Raising a lower bound a few operators at a time: 3 electrons in 4 orbitals of Co(CO)₆ with its Co–C12 bond stretched to 3.95 Å, with one electron added

Co(CO)₆, octahedral at the metal, with its Co–C12 bond stretched from 1.79 to 3.95 Å. Bond lengths in Å: C8–O9 1.15. We keep 3 electrons in 4 localized ROHF/6-31G orbitals of the doublet, and freeze the other 108. Filled in the mean field: 1 = π(C8–O9). Half filled: 2 = p(C2) − p(C4) − p(C6) + p(C8). Empty: 3 = p(C4) + p(C8) − p(O9), 4 = dxy(Co).

Let a_p and b_p remove an up and a down electron from orbital p, and E_pq = a_p†a_q + b_p†b_q. Then H = Σ h_pq E_pq + ½ Σ (pq|rs) (E_pq E_rs − δ_qr E_ps) is defined by these rounded integrals, with h_pq = h_qp and (pq|rs) = (qp|rs) = (rs|pq). Any others are set to zero. That can drop small repulsion integrals, apart from their mean field, which we add to h. With that and the rounding, this H is only a model of the active space. Energies are in millihartree.
h11 = −1494, h22 = −609, h33 = −773, h44 = −377, h12 = 55, h13 = 72, h23 = −211, h34 = 3
(11|11) = 632, (11|22) = 227, (11|33) = 412, (11|44) = 206, (22|22) = 258, (22|33) = 257, (22|44) = 334, (33|33) = 409, (33|44) = 269, (44|44) = 855
(12|12) = 31, (13|13) = 100, (23|23) = 69, (24|24) = 5, (34|34) = 5
(11|12) = −65, (11|13) = −91, (11|23) = 133, (11|34) = −2, (22|12) = 10, (22|13) = 16, (33|12) = 5, (33|13) = 26, (33|23) = 74, (33|34) = −7, (44|12) = 29, (44|13) = 37, (44|34) = −2
(12|13) = 55, (12|23) = −6, (14|34) = 2

Here we add one electron, and keep the same orbitals and geometry.

E₀ is the lowest energy of this finite-basis H for N↑ = 2 up and N↓ = 2 down electrons. Write u_p = a_p†a_p and d_p = b_p†b_p for the occupations. ⟨H⟩ is linear in the moments, the expectation values of normal-ordered products, which make up the reduced density matrices (RDMs). As H is real, we can take the state to be real, so that a product and its adjoint have the same moment. We also average every state over exchanging up and down, so that ⟨d1⟩ = ⟨u1⟩ and so on. Minimizing ⟨H⟩ over all values of the moments that meet a chosen set of necessary conditions is a semidefinite program, and gives a lower bound (the variational 2-RDM method, or bootstrap).

The N-representability conditions that we impose are:
- Sum rules: ⟨(N↑ − 2)X⟩ = ⟨(N↓ − 2)X⟩ = 0, where X is 1, a_p†a_q or b_p†b_q.
- Box bounds: a product of occupations has a moment between 0 and 1, and any other moment is within ±0.5.
- ⟨A†A⟩ ≥ 0 for each single operator A that is a product of one or two creators or annihilators.
- The square O†O has ⟨O†O⟩ ≥ 0 for every real combination O of the operators in a chosen basis, so that their moment matrix ⟨A†B⟩ is positive semidefinite. It has a block for each way of changing N↑ and N↓, up to exchanging them: a†a (with b†b and 1), a†b, aa, ba, a†a†, a†b†, a and a†. Complete blocks give the P (pair), Q (hole pair) and G (particle–hole) conditions.

This H is small enough to diagonalize, so we do that first. To make a trial state, we take the main kets of the exact lowest state, and optimize and round their amplitudes. This trial state, which we don't normalize, gives an upper bound. In its kets, pq creates the singlet pair a_p†b_q† + a_q†b_p†, and pp creates a_p†b_p†.
ψ = 100|11 22⟩ − 16|11 33⟩ − 7|22 33⟩ + 4|11 23⟩ − |13 22⟩
Its energy is U ≈ −2488.520, and its correlation energy, counted from its first ket, is 18.5. The orbitals hold 1.99, 1.95, 0.06 and 0.00 electrons. By the gap we mean U minus the lower bound, and by a gain or loss a rise or fall of the lower bound. We also solve with complete blocks beforehand, and use that bound and E₀ to judge our progress and decide when to stop.

We start with an empty basis. The bound is then −4672.

At each step we look for single operators or small groups that would rule out the current minimizer, and shortlist them, mainly by cheap estimates that use ψ. We try each candidate by solving again, and keep the one that raises the bound most per operator. Those that we show or work through are picked afterwards: the winner, and a sample that favours large gains and violations. Choices are made before rounding, and ties or very near ties are broken arbitrarily. Gains, losses and computed bounds follow from the rounded gaps, so a very small gain or loss shows as zero. Moments, matrix entries, weights and other diagnostics are each rounded from unrounded values, so they can disagree in the last digits, or show as zero when small. Numbers are computed in floating point unless they are called proved. Proved bounds are rounded outwards, and the windows between them come from the printed numbers, as do percentages. By the minimizer we mean the optimal moments, taken near their analytic centre if they aren't unique.

In tables, O combines the new operators, and perhaps some already in the basis, so that its square has a negative average at the minimizer.

Steps 1 to 3, showing only what we keep:
step | gap | add | O | ⟨O†O⟩ | in ψ | gain
1 | 2183 | a1†b1†, a1†b2†, a1†b3† | a1†b1† − 0.8 a1†b2† − 0.8 a1†b3† | −3.8 | 0.01 | 974
2 | 1209 | a3†b1† | a1†b2† + a3†b1† | −1.0 | <0.01 | 210
3 | 999 | a3†b2† | a1†b2† − a3†b2† | −2.0 | <0.01 | 170

Step 4. The gap is 829. We try 23 candidates, and show 9.
The off-diagonal moments that lower the minimizer's energy most, relative to ψ, are ⟨d3a2†a3⟩ = −0.5 (−0.01 in ψ; coefficient 296 in ⟨H⟩, counting every term with this moment), ⟨a1†a3⟩ = −0.5 (−0.01 in ψ; coefficient 288 in ⟨H⟩), ⟨u1a2†a3⟩ = −0.37 (0.03 in ψ; coefficient 312 in ⟨H⟩) and ⟨a1†b1†b3a3⟩ = −0.5 (−0.07 in ψ; coefficient 200 in ⟨H⟩).
add | O | ⟨O†O⟩ | in ψ | gain
a2†a3, u4 | a2†a3 − u4 | −1.0 | 0.03 | 156
u3, b2†b3 | u3 + b2†b3 | −1.0 | 0.05 | 130
b2†b3, d4 | b2†b3 − d4 | −1.0 | 0.03 | 156
b2†b4, b3†b4 | b2†b4 + b3†b4 | −1.0 | 0 | 156
a4a2, a4a3 | a4a2 − a4a3 | −1.0 | 0 | 156
a2†b1† | a1†b2† + a2†b1† | −1.0 | 0 | 43
a2†b1†, a2†b2†, a3†b3† | a2†b2† − 0.9 a1†b2† − 0.9 a2†b1† + 0.2 a3†b3† | −3.4 | <0.01 | 408
a2†b2† | a1†b2† − a2†b2† | −1.3 | 0.02 | 81
a3†b3† | a1†b3† + a3†b1† − a3†b3† | −3.0 | 0.93 | 231
We keep a3†b3†.

The dual solution is a certificate: it writes ⟨H⟩ as the bound plus nonnegative terms, such as weighted squares. A term's slack is its value in ψ, so the slacks add up to the gap and show where the bound, or ψ, falls short. In a tight certificate, an operator's square can therefore have a large weight only if the operator nearly annihilates ψ. A certificate's split into squares isn't unique, so squares that we quote in different places can come from different splits.

Step 5. The gap is 598. We try 22 candidates, and show 10.
(a) The minimizer has ⟨d2a1†a2⟩ = 0.5 (0.00 in ψ; coefficient 40 in ⟨H⟩) and ⟨a1†a2⟩ = −0.17 (0.00 in ψ; coefficient 220 in ⟨H⟩). For A = a1†b2† and B = a2†b2†,
⟨A†A⟩ = 1 − ⟨u1⟩ − ⟨u2⟩ + ⟨u1d2⟩ = 0.00
⟨A†B⟩ = −⟨a1†a2⟩ + ⟨d2a1†a2⟩ = 0.67, ⟨B†B⟩ = 1 − 2⟨u2⟩ + ⟨u2d2⟩ = 0
So O = A − B has ⟨O†O⟩ = −1.3, against 0.02 in ψ.
Adding a2†b2† would constrain ⟨a2†b2†b3a3⟩, ⟨a1†b1†b2a2⟩, ⟨d2a1†a2⟩ and ⟨a1†b3†b2a2⟩, whose box-bound terms have slack 48 + 32 + 26 + 12 = 118. It gains 134.
(b) The minimizer has ⟨u4a1†a2⟩ = −0.5 (0.00 in ψ; coefficient 116 in ⟨H⟩), ⟨u1u4⟩ = 0.00 and ⟨u2u4⟩ = 0. For O = a4a1 + a4a2,
⟨O†O⟩ = ⟨u1u4⟩ + ⟨u2u4⟩ + 2⟨u4a1†a2⟩ = 0.00 + 0.00 − 1.00 = −1.00, against 0 in ψ.
Adding a4a1 and a4a2 would constrain ⟨u4a1†a2⟩, whose box-bound term has slack 48. They gain 48.
(c) The minimizer has ⟨a3†a4⟩ = 0.5 (0.00 in ψ; coefficient 12 in ⟨H⟩), ⟨d2a3†a4⟩ = −0.5 (0.00 in ψ; coefficient 0 in ⟨H⟩), ⟨u2⟩ = 0.90, ⟨u3⟩ = 0.10, ⟨u4⟩ = 0.00, ⟨u2d3⟩ = 0.10 and ⟨u2d4⟩ = 0.00. For O = a3†b2† + a4†b2†,
⟨O†O⟩ = [1 − ⟨u2⟩ − ⟨u3⟩ + ⟨u2d3⟩] + [1 − ⟨u2⟩ − ⟨u4⟩ + ⟨u2d4⟩] + 2[⟨d2a3†a4⟩ − ⟨a3†a4⟩] = 0.10 + 0.10 − 2.00 = −1.80, against 0.03 in ψ.
Adding a4†b2† would constrain ⟨d2a3†a4⟩ and ⟨a3†a4⟩, whose box-bound terms have slack 3 + 1 = 4. It gains 6.
Gains from other candidates: a1†a2 and a1†a3 → 58; a1†a4 and a2†a4 → 48; b1†b2 and b1†b3 → 58; a2†b2 and a3†b3 → 51; a2†b3 and a2†b4 → 6; a1†a2† and a1†a3† → 60; a2†b3† → 93.
We keep a2†b2†. To see why a2†b2† and a3†b3† go together, note that a2†b2†|11 33⟩ = a3†b3†|11 22⟩. These kets have amplitudes −16 and 100 in ψ, so they cancel in a2†b2† + 0.16 a3†b3†. Its square averages to 0 in ψ, against 0.025 for a2†b2† alone. The new certificate has a2†b2† in the square of a2†b2† + 0.3 a3†b3† − 0.16 a1†b2† + 0.13 a1†b1† + …, with weight 233, and its cross terms with a2†b2† supply all of the coefficient 138 of ⟨a2†b2†b3a3⟩ in ⟨H⟩.

Step 6. The gap is 464. We try 22 candidates, and show 8.
Terms with most slack, taking at most one from each block: 296(0.5 + ⟨u1a2†a3⟩) has 158; 138(0.5 + ⟨a2†b3†b2a3⟩) has 69.
Off the diagonal, the energy is lowered most by ⟨u1a2†a3⟩ = −0.5 (0.03 in ψ; coefficient 312 in ⟨H⟩), ⟨a1†a3⟩ = −0.50 (−0.01 in ψ; coefficient 288 in ⟨H⟩), ⟨d3a2†a3⟩ = −0.28 (−0.01 in ψ; coefficient 296 in ⟨H⟩) and ⟨u4a1†a3⟩ = −0.5 (0.00 in ψ; coefficient 140 in ⟨H⟩).
The minimizer has ⟨a2†b3†b2a3⟩ = −0.5 (0.00 in ψ; coefficient 138 in ⟨H⟩), ⟨u3⟩ = 0.09 and ⟨u2u3⟩ = 0.00. For O = a2†a3 + b2†b3,
⟨O†O⟩ = 2[⟨u3⟩ − ⟨u2u3⟩] + 2⟨a2†b3†b2a3⟩ = 0.18 − 1.00 = −0.82, against 0.056 in ψ.
Adding a2†a3 and b2†b3 would constrain ⟨a2†b3†b2a3⟩, whose box-bound term has slack 69. They gain 53.
Other candidates:
add | O | ⟨O†O⟩ | in ψ | gain
b1†b3, b2†b3 | b1†b3 + 0.9 b2†b3 | −0.82 | 0.025 | 37
a2†b2, a3†b3 | a2†b2 − a3†b3 | −0.85 | 0.006 | 55
a1†a2†, a1†a3† | a1†a2† + a1†a3† | −1.0 | 0 | 63
a2†b1† | a1†b2† + a2†b1† | −1.0 | 0 | 43
a2†b3† | a1†b2† − 0.9 a2†b3† | −0.82 | 0.001 | 91
a2†b3†, a2†b4†, a4†b2† | a2†b4† + 0.9 a2†b3† + 0.4 a4†b2† | −2.0 | 0.03 | 101
a4†b2† | a3†b2† + a4†b2† | −1.8 | 0.03 | 5
We keep a2†b3†. Since a2†b3† puts an electron into the nearly full orbital 2, it nearly annihilates ψ, and its square averages to only 0.0015 there. The new certificate has a2†b3† in the square of a2†b3† + 0.37 a3†b3† + 0.34 a3†b2† + 0.25 a1†b1† + …, with weight 201, and its cross terms with a2†b3† supply all of the coefficient 138 of ⟨a2†b3†b2a3⟩ in ⟨H⟩.

Step 7. The gap is 373. We try 22 candidates, and show 9.
(a) The minimizer has ⟨a3†a4⟩ = 0.5 (0.00 in ψ; coefficient 12 in ⟨H⟩), ⟨d2a3†a4⟩ = −0.5 (0.00 in ψ; coefficient 0 in ⟨H⟩), ⟨u2⟩ = 0.90, ⟨u3⟩ = 0.06, ⟨u4⟩ = 0.04, ⟨u2d3⟩ = 0.02 and ⟨u2d4⟩ = 0.00. For O = a3†b2† + a4†b2†,
⟨O†O⟩ = [1 − ⟨u2⟩ − ⟨u3⟩ + ⟨u2d3⟩] + [1 − ⟨u2⟩ − ⟨u4⟩ + ⟨u2d4⟩] + 2[⟨d2a3†a4⟩ − ⟨a3†a4⟩] = 0.06 + 0.06 − 2.00 = −1.88, against 0.03 in ψ.
Adding a4†b2† would constrain ⟨d2a3†a4⟩ and ⟨a3†a4⟩, whose box-bound terms have slack 3 + 1 = 4. It gains 6.
(b) The minimizer has ⟨a1†b2†b1a2⟩ = −0.5 (0.00 in ψ; coefficient 62 in ⟨H⟩), ⟨u1⟩ = 1.00 and ⟨u1d2⟩ = 0.90. For O = a1†b2† + a2†b1†,
⟨O†O⟩ = 2[1 − ⟨u1⟩ − ⟨u2⟩ + ⟨u1d2⟩] + 2⟨a1†b2†b1a2⟩ = 0.00 − 1.00 = −1.00, against 0 in ψ.
Adding a2†b1† would constrain ⟨a1†b2†b1a2⟩, whose box-bound term has slack 31. It gains 31.
(c) The minimizer has ⟨u1a2†a3⟩ = −0.5 (0.03 in ψ; coefficient 312 in ⟨H⟩). For A = a1†a2† and B = a1†a3†,
⟨A†A⟩ = 1 − ⟨u1⟩ − ⟨u2⟩ + ⟨u1u2⟩ = 0
⟨A†B⟩ = −⟨a2†a3⟩ + ⟨u1a2†a3⟩ = −0.5, ⟨B†B⟩ = 1 − ⟨u1⟩ − ⟨u3⟩ + ⟨u1u3⟩ = 0
So O = A + B has ⟨O†O⟩ = −1.0, against 0 in ψ.
Adding a1†a2† and a1†a3† would constrain ⟨u1a2†a3⟩, whose box-bound term has slack 158. They gain 51.
Gains from other candidates: a1†a3 and a2†a3 → 37; b1†b2 and b1†b3 → 49; a1†b1 and a2†b2 → 31; a1†b4, a3†b4 and a4†b3 → 24; a2a1 and a3a1 → 59; a2†b4† → 6.
We keep a2†b1†. Since a2†b1† puts an electron into the nearly full π(C8–O9), it nearly annihilates ψ, and its square averages to about 0 there. The new certificate has a2†b1† in the square of a2†b1† + 0.4 a3†b1† − 0.28 a1†b1† + 0.09 a1†b2† + …, with weight 330, and its cross terms with a2†b1† supply all of the coefficient 62 of ⟨a1†b2†b1a2⟩ in ⟨H⟩.

Step 8. The gap is 342. We try 23 candidates, and show 13.
Terms with most slack: 296(0.5 + ⟨u1a2†a3⟩) has 158; 76(0.5 − ⟨u3a1†a2⟩) has 38.
(a) The minimizer has ⟨u1a2†a3⟩ = −0.5 (0.03 in ψ; coefficient 312 in ⟨H⟩), ⟨u2⟩ = 0.90, ⟨u3⟩ = 0.06, ⟨u1u2⟩ = 0.90, ⟨u1u3⟩ = 0.06 and ⟨a2†a3⟩ = 0. For O = b1†b2 − b1†b3,
⟨O†O⟩ = [⟨u2⟩ − ⟨u1u2⟩] + [⟨u3⟩ − ⟨u1u3⟩] − 2[⟨a2†a3⟩ − ⟨u1a2†a3⟩] = 0.00 + 0.00 − 1.00 = −1.00, against 0.01 in ψ.
Adding b1†b2 and b1†b3 would constrain ⟨u1a2†a3⟩, whose box-bound term has slack 158. They gain 49.
(b) For O = a3a1 + 0.5 a2a1,
⟨O†O⟩ = ⟨u1u3⟩ + 0.25⟨u1u2⟩ + ⟨u1a2†a3⟩ = 0.06 + 0.23 − 0.50 = −0.21, against 0.30 in ψ.
Adding a2a1 and a3a1 would constrain ⟨u1a2†a3⟩, whose box-bound term has slack 158. They gain 59.
Gains from other candidates: a1†a2 and a1†a3 → 49; a1†a3 and a2†a3 → 37; a2†a1 and u3 → 32; b1†b2 and d3 → 37; a2†b3 and a2†b4 → 6; a3a1 and a3a2 → 37; b3a3 and b4a3 → 11; a1†a2† and a1†a3† → 51; a2†b4† → 6; a4†b2† → 6; a4†b4† → 11.
We keep a2a1 and a3a1.

Step 9. The gap is 283.2. We try 24 candidates, and show 8.
(a) The minimizer has ⟨a3†a4⟩ = 0.5 (0.00 in ψ; coefficient 12 in ⟨H⟩), ⟨d2a3†a4⟩ = −0.5 (0.00 in ψ; coefficient 0 in ⟨H⟩), ⟨u2⟩ = 0.82, ⟨u3⟩ = 0.18, ⟨u4⟩ = 0.00, ⟨u2d3⟩ = 0.13 and ⟨u2d4⟩ = 0.00. For O = a2†b3† + a2†b4†,
⟨O†O⟩ = [1 − ⟨u2⟩ − ⟨u3⟩ + ⟨u2d3⟩] + [1 − ⟨u2⟩ − ⟨u4⟩ + ⟨u2d4⟩] + 2[⟨d2a3†a4⟩ − ⟨a3†a4⟩] = 0.13 + 0.18 − 2.00 = −1.69, against 0.03 in ψ.
Adding a2†b4† would constrain ⟨d2a3†a4⟩ and ⟨a3†a4⟩, whose box-bound terms have slack 3 + 1 = 4. It gains 4.8.
(b) The minimizer has ⟨d3a3†a4⟩ = 0.5 (0.00 in ψ; coefficient −28 in ⟨H⟩), ⟨u3d3⟩ = 0.05 and ⟨u3d4⟩ = 0.00. For O = b3a3 − b4a3,
⟨O†O⟩ = ⟨u3d3⟩ + ⟨u3d4⟩ − 2⟨d3a3†a4⟩ = 0.05 + 0.00 − 1.00 = −0.95, against 0.029 in ψ.
Adding b3a3 and b4a3 would constrain ⟨d3a3†a4⟩, whose box-bound term has slack 11. They gain 10.7.
(c) The minimizer has ⟨u3a1†a2⟩ = 0.5 (0.00 in ψ; coefficient 20 in ⟨H⟩), ⟨u1u3⟩ = 0.18 and ⟨u2u3⟩ = 0.00. For O = a3a2 − 0.8 a3a1,
⟨O†O⟩ = ⟨u2u3⟩ + 0.64⟨u1u3⟩ − 1.6⟨u3a1†a2⟩ = 0.00 + 0.12 − 0.80 = −0.68, against 0.021 in ψ.
Adding a3a2 would constrain ⟨u3a1†a2⟩, whose box-bound term has slack 38. It gains 37.9.
Gains from other candidates: a4†a3, u4 and b3†b4 → 6.5; b1†b4 and b3†b4 → 26.0; b3a3, b4a3 and b4a4 → 16.7; a1†a4† and a2†a4† → 36.7; a4†b2† → 4.8.
We keep a3a2.

Step 10. The gap is 245.3. We try 24 candidates, and show 13.
Terms with most slack: the square of a3a1 + 0.46 a2a1 − 0.11 a3a2 with weight 319 has 84; the square of a2†b3† + a3†b2† + a3†b3† + 0.39 a2†b2† + … with weight 74 has 52.
(a) The minimizer has ⟨u4a1†a3⟩ = −0.5 (0.00 in ψ; coefficient 140 in ⟨H⟩), ⟨u3⟩ = 0.18, ⟨u4⟩ = 0.00 and ⟨u1u3⟩ = 0.18. For O = a1†a3 + u4,
⟨O†O⟩ = [⟨u3⟩ − ⟨u1u3⟩] + ⟨u4⟩ + 2⟨u4a1†a3⟩ = 0.00 + 0.00 − 1.00 = −1.00, against less than 0.01 in ψ.
Adding a1†a3 and u4 would constrain ⟨u4a1†a3⟩, whose box-bound term has slack 42. They gain 41.8.
(b) The minimizer has ⟨d4a1†a3⟩ = 0.45 (0.00 in ψ; coefficient 148 in ⟨H⟩), ⟨u1d4⟩ = 0 and ⟨u3d4⟩ = 0.00. For O = b4a1 − b4a3,
⟨O†O⟩ = ⟨u1d4⟩ + ⟨u3d4⟩ − 2⟨d4a1†a3⟩ = 0.00 + 0.00 − 0.90 = −0.90, against 0 in ψ.
Adding b4a1 and b4a3 gains 32.1.
(c) The minimizer has ⟨u1u4⟩ = 0.00 and ⟨u3u4⟩ = 0. For O = a1†a4 − a3†a4,
⟨O†O⟩ = [⟨u4⟩ − ⟨u1u4⟩] + [⟨u4⟩ − ⟨u3u4⟩] + 2⟨u4a1†a3⟩ = 0.00 + 0.00 − 1.00 = −1.00, against 0 in ψ.
Adding a1†a4 and a3†a4 would constrain ⟨u4a1†a3⟩, whose box-bound term has slack 42. They gain 42.0.
Gains from other candidates: a1†a3 and d4 → 33.4; a2†a1 and a2†a3 → 25.6; a3†a1 and u4 → 27.7; b1†b4 and b3†b4 → 42.0; a1†b4 and a3†b4 → 34.1; a2†b3 and a2†b4 → 5.9; a4a2 and a4a3 → 23.3; a1†a2† and a2†a3† → 42.0; a2†b4† → 4.7; a4†b2† → 4.7.
We keep a1†a4 and a3†a4.

Step 11. The gap is 203.3. We try 23 candidates.
Off the diagonal, the energy is lowered most by ⟨u1a2†a3⟩ = −0.38 (0.03 in ψ; coefficient 312 in ⟨H⟩), ⟨a1†a2⟩ = −0.49 (0.00 in ψ; coefficient 220 in ⟨H⟩) and ⟨a2†a3⟩ = 0.12 (0.03 in ψ; coefficient −844 in ⟨H⟩).
As a check, we then solve for each operator not yet in block a†a, with these gains: the constant → 1.6; u1 → 3.1; a1†a2 → 0.0; a1†a3 → 0.0; a2†a1 → 0.0; u2 → 0.0; a2†a3 → 0.0; a2†a4 → 26.6; a3†a1 → 0.0; a3†a2 → 0.0; u3 → 1.8; a4†a1 → 0.0; a4†a2 → 0.0; a4†a3 → 0.0; u4 → 0.0; d1 → 0.8; b1†b2 → 0.0; b1†b3 → 0.0; b1†b4 → 3.9; b2†b1 → 0.0; d2 → 3.2; b2†b3 → 0.0; b2†b4 → 0.0; b3†b1 → 0.0; b3†b2 → 0.0; d3 → 10.0; b3†b4 → 8.9; b4†b1 → 3.1; b4†b2 → 0.0; b4†b3 → 8.5; d4 → 0.9.
And for each not yet in block aa: a4a1 → 3.7; a4a2 → 0.0; a4a3 → 0.0.
And for each not yet in block a†b†: a1†b4† → 0.0; a2†b4† → 4.7; a3†b4† → 0.0; a4†b1† → 0.0; a4†b2† → 4.7; a4†b3† → 0.0; a4†b4† → 10.2.
The best of these is also the best of our candidates. We keep a2†a4.

Step 12. The gap is 176.7. We try 24 candidates, and show 11.
Slack in each block or other part of the certificate, leaving out any that rounds to zero: box bounds 97, single operators 2, aa 47, a†b† 31.
Terms with most slack: 98(0.5 + ⟨d3a2†a3⟩) has 48; the square of a3a1 + 0.34 a2a1 − 0.15 a3a2 with weight 290 has 47.
(a) The minimizer has ⟨d3a2†a3⟩ = −0.5 (−0.01 in ψ; coefficient 296 in ⟨H⟩), ⟨u2d3⟩ = 0.04 and ⟨u3d3⟩ = 0. For O = b3a2 + b3a3,
⟨O†O⟩ = ⟨u2d3⟩ + ⟨u3d3⟩ + 2⟨d3a2†a3⟩ = 0.04 + 0.00 − 1.00 = −0.96, against 0.02 in ψ.
Adding b3a2 and b3a3 would constrain ⟨d3a2†a3⟩, whose box-bound term has slack 48. They gain 106.4.
(b) The minimizer has ⟨u3⟩ = 0.10. For O = a2†b3 − a3†b3,
⟨O†O⟩ = [⟨u3⟩ − ⟨u2d3⟩] + [⟨u3⟩ − ⟨u3d3⟩] + 2⟨d3a2†a3⟩ = 0.06 + 0.10 − 1.00 = −0.84, against 0.014 in ψ.
Adding a2†b3 and a3†b3 would constrain ⟨d3a2†a3⟩, whose box-bound term has slack 48. They gain 70.7.
(c) The minimizer has ⟨a3†a4⟩ = 0.5 (0.00 in ψ; coefficient 12 in ⟨H⟩), ⟨d2a3†a4⟩ = −0.5 (0.00 in ψ; coefficient 0 in ⟨H⟩), ⟨u2⟩ = 0.85, ⟨u4⟩ = 0.06 and ⟨u2d4⟩ = 0.00. For O = a2†b3† + a2†b4†,
⟨O†O⟩ = [1 − ⟨u2⟩ − ⟨u3⟩ + ⟨u2d3⟩] + [1 − ⟨u2⟩ − ⟨u4⟩ + ⟨u2d4⟩] + 2[⟨d2a3†a4⟩ − ⟨a3†a4⟩] = 0.09 + 0.09 − 2.00 = −1.82, against 0.03 in ψ.
Adding a2†b4† would constrain ⟨d2a3†a4⟩ and ⟨a3†a4⟩, whose box-bound terms have slack 3 + 1 = 4. It gains 5.2.
Gains from other candidates: u3 and b3†b4 → 19.3; b2†b4 → 4.4; d3 → 9.3; b3†b4 → 8.4; b4†b1 → 2.1; b2a3 and b3a3 → 106.4; a4†b2† → 5.2; a4†b4† → 10.7.
We keep b3a2 and b3a3. The new certificate has b3a3 in the square of b3a3 + 0.75 b3a2, with weight 189, and its cross terms with b3a3 supply 285 of the coefficient 296 of ⟨d3a2†a3⟩ in ⟨H⟩.

Step 13. The gap is 70.3. We try 36 candidates, and show 10.
Terms with most slack: the square of a2†b2† + 0.83 a1†b1† + 0.53 a3†b3† + 0.33 a1†b2† + … with weight 116 has 12; 21(0.5 − ⟨d3a3†a4⟩) has 11; 10(0.5 + ⟨a2†b4†b2a4⟩) has 5.
Off the diagonal, the energy is lowered most by ⟨u1a2†a3⟩ = −0.09 (0.03 in ψ; coefficient 312 in ⟨H⟩), ⟨d1a2†a3⟩ = −0.02 (0.03 in ψ; coefficient 532 in ⟨H⟩) and ⟨a1†a3⟩ = −0.10 (−0.01 in ψ; coefficient 288 in ⟨H⟩).
add | O | ⟨O†O⟩ | in ψ | gain
a2†a3 | a2†a3 − a2†a4 | −0.87 | 0.026 | 4.0
d3 | a3†a4 − d3 | −0.86 | 0.031 | 9.3
b3†b4 | a1†a4 + 0.9 b3†b4 | −0.84 | 0 | 8.2
a1†b4, a3†b4, a4†b3 | a4†b3 − 0.8 a3†b4 − 0.7 a1†b4 | −1.6 | 0.03 | 9.8
a3†b3, a4†b3 | a4†b3 + 0.9 a3†b3 | −0.85 | 0.032 | 10.9
b3a1 | b3a3 + 0.7 b3a1 | −0.088 | 0.043 | 0.8
b2a2 | b3a3 + 0.3 b2a2 | −0.11 | 0.024 | 13.6
b3a4 | b3a3 − 0.9 b3a4 | −0.84 | 0.029 | 10.5
a2†b4† | a2†b3† + a2†b4† | −1.9 | 0.03 | 5.5
a4†b4† | a1†b3† + a3†b1† + 0.8 a4†b4† | −1.0 | 0.64 | 10.7
We keep b2a2. Note that b3a3|11 33⟩ = b2a2|11 22⟩. These kets have amplitudes −16 and 100 in ψ, so they cancel in b3a3 + 0.16 b2a2. Its square averages to 0.0049 in ψ, against 0.029 for b3a3 alone. The new certificate has b2a2 in the square of b3a3 + 0.38 b3a2 + 0.15 b2a2, with weight 331, and its cross terms with b2a2 supply 100 of the coefficient 138 of ⟨a2†b2†b3a3⟩ in ⟨H⟩.

Steps 14 to 23, showing only what we keep:
step | gap | add | O | ⟨O†O⟩ | in ψ | gain
14 | 56.7 | b4a3 | b3a3 − b4a3 | −1.0 | 0.03 | 10.6
15 | 46.1 | b4a4 | b4a3 − b4a4 | −1.0 | 0 | 10.9
16 | 35.2 | b3†b4 | a1†a4 + b3†b4 | −1.0 | 0 | 8.9
17 | 26.34 | b3a1 | b3a1 + b4a4 | −1.0 | 0.03 | 6.96
18 | 19.38 | b2†b4 | a2†a4 + b2†b4 | −1.0 | 0 | 4.89
19 | 14.49 | u1 | a3†a4 + b3†b4 − 0.7 u1 | −0.92 | 0.49 | 4.32
20 | 10.17 | d2 | a3†a4 + 0.8 d2 − 0.6 u1 | −0.86 | 0.051 | 3.62
21 | 6.55 | b1a1 | b3a3 + 0.2 b2a2 + 0.1 b1a1 | −0.0092 | 0.0033 | 2.69
22 | 3.86 | b1a2 | b3a3 + 0.5 b3a2 + 0.15 b2a2 + 0.1 b1a1 + 0.1 b1a2 | −0.0060 | 0.012 | 1.16
23 | 2.703 | a1†b4, a2†b4 | a1†b4 − a2†b4 | −0.049 | 0 | 1.768

With 29 operators added, the bound is −2489.455 and the gap is 0.935. We stop here to keep the program small.

Gains from completing one block: a†a → 0.652; a†b → 0.604; aa → 0.114; ba → 0.207; a†a† → 0.114; a†b† → 0.053.
Completing every block, which gives all of P, Q and G, would leave a gap of 0.240. Adding the T1 and T2 conditions as well, ⟨O†O + OO†⟩ ≥ 0 for every cubic O, would leave 0.239.

To see which of the first 18 choices still matter, we take each out of the final basis in turn:
operators | gain when added | loss if removed now
a1†b1†, a1†b2†, a1†b3† | 974 | 581
a3†b1† | 210 | 100.1
a3†b2† | 170 | 69.4
a3†b3† | 231 | 25.67
a2†b2† | 134 | 32.0
a2†b3† | 91 | 69.4
a2†b1† | 31 | 31.1
a2a1, a3a1 | 59 | 0.000
a3a2 | 37.9 | 0.000
a1†a4, a3†a4 | 42.0 | 16.68
a2†a4 | 26.6 | 6.97
b3a2, b3a3 | 106.4 | 145.6
b2a2 | 13.6 | 23.10
b4a3 | 10.6 | 10.18
b4a4 | 10.9 | 14.24
b3†b4 | 8.9 | 10.04
b3a1 | 6.96 | 5.67
b2†b4 | 4.89 | 5.00

A cheaper search takes the candidate with the highest score per operator at each step, without trying the others. Let −v be the lowest eigenvalue that the candidate's block would have at the minimizer, and s the average in ψ of that eigenvector's square. From the same start, each score picks up to 14 operators, and stops sooner if it finds no candidate that fits. These are its picks, and the gap after each:
By the violation v: a1†b1†, a1†b2†, a1†b3† and a3†b1† → 999; a3†b2† → 829; a3†b3† → 598; a2†b2† → 464; a4†b2† → 459; a2†b3† → 367; a4†b4† → 357; a2†b4† → 352; a2†b1† → 321; a1†b4† and a3†b4† → 305.
By the relative violation v/(v + s): a1†a4 and a2†a4 → 2135; a3†a4 → 1953; b1†b4 → 1949; b2†b4 → 1944; b3†b4 → 1939; u4 → 1938; b1†b3 → 1768; b1†b2 → 1650; a1†a2 → 1509; a1†a3 → 1409; u3 → 1180; b2†b3 → 1020; a4†a3 → 1011.
By their product v²/(v + s): a1†b1†, a1†b2†, a1†b3† and a3†b1† → 999; a3†b2† → 829; a2†b2† → 748; a3†b3† → 464; a4†b2† → 459; a2†b1† → 416; a2†b3† → 336; a2†b4† → 331; a4†b4† → 321; a1†b4† and a3†b4† → 305.
The search above left 203.3 after 14 operators.

For a proof in whole numbers, we take the conditions that we chose, and leave out operators or split blocks wherever that loses little. We then search for whole numbers near their sum-of-squares certificate for 20⟨H⟩, by lattice reduction and simulated annealing. Each Gram matrix Z below is given by its lower triangle. It is positive semidefinite, since in Gaussian elimination no pivot is negative, and a zero pivot has only zeros beside it, and so Σ Z_AB ⟨A†B⟩ ≥ 0.

a1†a4: 3862
a3†a4: −520 1784
a2†a4: −960 1643 1774
b3†b4: 80 100 0 1675
b2†b4: 0 0 100 1477 1588
u1: 0 −40 0 −40 0 8
d2: 0 40 0 40 0 −8 8
Pivots: 3862, 1714, 198, 1636, 132, 0.32, 0

a2†b4: 1392
a1†b4: −880 572
Pivots: 1392, 16

b3a3: 8663
b4a4: 100 6757
b4a3: −240 −40 1416
b3a2: 2570 0 0 807
b2a2: 1324 100 0 390 205
b1a1: 614 0 0 185 94 44
b3a1: 235 80 0 70 37 17 12
b1a2: 223 0 0 68 34 16 6 6
Pivots: 8663, 6756, 1409, 41, 0.16, 0.18, 4.1, 0.14

a1†b1†: 15954
a1†b3†: −2556 9145
a3†b1†: −2581 2000 9106
a2†b1†: −1465 1111 2654 2757
a1†b2†: −1431 2666 1083 620 2700
a3†b2†: 969 40 −73 −118 −466 2648
a2†b3†: 1046 −77 −40 −442 −122 1380 2647
a2†b2†: 526 −121 −156 0 86 −252 −138 158
a3†b3†: 1386 −338 −337 −118 −105 180 210 56 136
Pivots: 15954, 8736, 8400, 1928, 1863, 2483, 1824, 102, 0.01

Single squares, with |O|² = O†O: 2194|a1†b1|²
Sum rules: (N↑ − 2)(−2263 + 6397 u1 + 400 a1†a2 + 1760 a1†a3 + 1443 u2 + 6240 a2†a3 + 6077 u3 − 80 a3†a4 + 5684 u4 − 1164 d1 + 560 b1†b2 + 2960 b1†b3 + 4797 d2 − 619 d3 − 80 b3†b4 + 9890 d4)
Subtract the averages of all these from 20⟨H⟩. For example, these coefficients of 20⟨H⟩ split as follows:
⟨a1†a3⟩: 5760 = 13440 (a†b†) − 7680 (sum rules)
⟨a2†a3⟩: −16880 = −10640 (a†b†) − 6240 (sum rules)
⟨u1a2†a3⟩: 6240 = 6240 (sum rules)
⟨d1a1†a3⟩: −7280 = 34 (ba) − 10274 (a†b†) + 2960 (sum rules)
⟨d1a2†a3⟩: 10640 = 10640 (a†b†)
⟨u2a1†a3⟩: 1760 = 1760 (sum rules)
⟨a1†b1†b3a3⟩: 4000 = 1228 (ba) + 2772 (a†b†)
⟨a2†b2†b3a3⟩: 2760 = 2648 (ba) + 112 (a†b†)
⟨d3a2†a3⟩: 5920 = 5140 (ba) + 780 (a†b†)
The remainder is −49777 − 14⟨u1⟩ + 6⟨u1u3⟩ + 21⟨u1u4⟩ + 86⟨u1d4⟩ + 9395⟨u2u4⟩ + 65⟨u2d4⟩ + 2258⟨u3u4⟩ + 73⟨u3d4⟩ + 453⟨u4d4⟩, which by the box bounds is at least −49791.
So E₀ ≥ −49791/20. The computed bound was −2489.455, so this shorter proof gives up 0.095.

With the trial state, we have proved −2489.550 ≤ E₀ ≤ −2488.519, a window of 1.031, or 5.6% of ψ's correlation energy. Our earlier diagonalization gave E₀ ≈ −2488.759, so the lower bound is off by 0.791 and the upper by 0.240.